Random springs in a harmonic trellis lattice: the zero-point energy

Atoms of mass 1 on the infinite trellis lattice (the 3.3.3.4.4 tiling, of ladders joined by zigzag bonds) have one displacement x each. A site has 2 leg bonds, 1 rung bond and 2 zigzag bonds. A bond costs ½K(x_i − x_j)², with K = 1 (leg), 1 (rung) and 1 (zigzag). Independently, with probability 1/3, each zigzag bond has its stiffness multiplied by 1/4.
Bound the quantum ground-state energy per atom, e, with ħ = 1.

Bounds and ranges, including those in percent, are rounded outwards (lower ends down, upper ends up). Gaps and other percentages come from the printed bounds.

Let ξ = 1 or 1/4 be the factor on a zigzag bond's stiffness, so that ξ_k = ⟨ξᵏ⟩ = 3/4, 11/16, 43/64, 171/256. With D the force-constant matrix in mass-weighted coordinates, e = ½ tr √D per atom. This is 1.07624 to 1.07627 if every ξ = 1, and 0.89458 to 0.89462 if every ξ = 1/4. It is jointly concave in the ξ's and, as a trace norm, jointly convex in their square roots. By Jensen's inequality, the uniform crystal with ξ = 3/4 gives e ≤ 1.0215, and that with ξ = 25/36 = ⟨√ξ⟩² gives e ≥ 1.0086. Raising one ξ lowers D^(−1/2), and with it the slope of e in any other, so e is also concave in the probability. Two pure domains thus give e ≥ 2/3 × 1.07624 + 1/3 × 0.89458 ≥ 1.0156.

At most μ₀ = 1 mode per atom can have ω > 0. The moments μ_k = tr Dᵏ per atom are sums over closed walks on the springs. Staying on one has the weight K(1/m_i + 1/m_j), and stepping to another at the same atom ±K/m. Using one zigzag bond j times brings a factor ξ_j:
μ₁ = 3 + 2ξ₁ = 9/2
μ₂ = 12 + 12ξ₁ + 4ξ₂ + 2ξ₁² = 199/8
μ₃ = 54 + 72ξ₁ + 36ξ₂ + 12ξ₁² + 8ξ₃ + 12ξ₁ξ₂ = 2417/16
μ₄ = 262 + 432ξ₁ + 264ξ₂ + 92ξ₁² + 96ξ₃ + 112ξ₁ξ₂ − 16ξ₁³ + 16ξ₄ + 32ξ₁ξ₃ + 18ξ₂² + 4ξ₁²ξ₂ = 124367/128

Now 2e sums ω over the modes, and μ_k sums ω²ᵏ. By Hölder's inequality, e ≤ ½√(μ₀μ₁) ≤ 1.0607 and e ≥ ½√(μ₁³/μ₂) ≥ 0.9569. Polynomials that are nonnegative for ω ≥ 0 and have no odd power beyond ω, summed over the modes, do better:
(ω − 1.5)²(ω − 2.5)²(ω² + 8ω + 19.75) = ω⁶ − 20.75ω⁴ + 238.1875ω² − 480ω + 277.734375 ≥ 0, so 960e ≤ 277.734375μ₀ + 238.1875μ₁ − 20.75μ₂ + μ₃, or e ≤ 1.0256.
ω(ω − 2)²(ω − 2.5)²(404ω³ + 3636ω² + 11821ω + 14580) = 404ω⁸ − 8682ω⁶ + 72845.25ω⁴ − 360575ω² + 364500ω ≥ 0, so 729000e ≥ 360575μ₁ − 72845.25μ₂ + 8682μ₃ − 404μ₄, or e ≥ 1.0007.

Such polynomials with n double roots need the moments up to μ_2n, and the best roots are Gauss nodes. The moments are exact, from an expansion in the fluctuations of ξ with the listed number of terms.
n | μ_2n/μ_(2n−1) | terms | e ≥ | e ≤ | gap/upper bound | seconds from n − 1 to n
2 | 6.43 | 51 | 1.0026 | 1.0255 | 2.2% | 0.002
3 | 6.89 | 226 | 1.0122 | 1.0206 | 0.82% | 0.003
4 | 7.16 | 931 | 1.0152 | 1.0193 | 0.40% | 0.008
5 | 7.33 | 3782 | 1.01652 | 1.01874 | 0.22% | 0.02
6 | 7.44 | 14880 | 1.01716 | 1.01852 | 0.13% | 0.07
8 | 7.58 | 220944 | 1.01771 | 1.01833 | 0.061% | 1
10 | 7.67 | 3175412 | 1.01792 | 1.01826 | 0.033% | 32
In all, 1.01792 ≤ e ≤ 1.01826.

The random mixture lies 0.21% to 0.26% above two pure domains. At other probabilities, with n = 9:
probability | μ₁ | μ₂ | e ≥ | e ≤ | excess over domains
0.1 | 4.85 | 28.43625 | 1.05874 | 1.05917 | 0.06% to 0.11%
0.25 | 4.625 | 26.133 | 1.03257 | 1.03301 | 0.16% to 0.22%
0.5 | 4.25 | 22.40625 | 0.98794 | 0.98840 | 0.25% to 0.31%
0.75 | 3.875 | 18.820 | 0.94189 | 0.94238 | 0.19% to 0.26%
0.9 | 3.65 | 16.73625 | 0.91350 | 0.91400 | 0.07% to 0.14%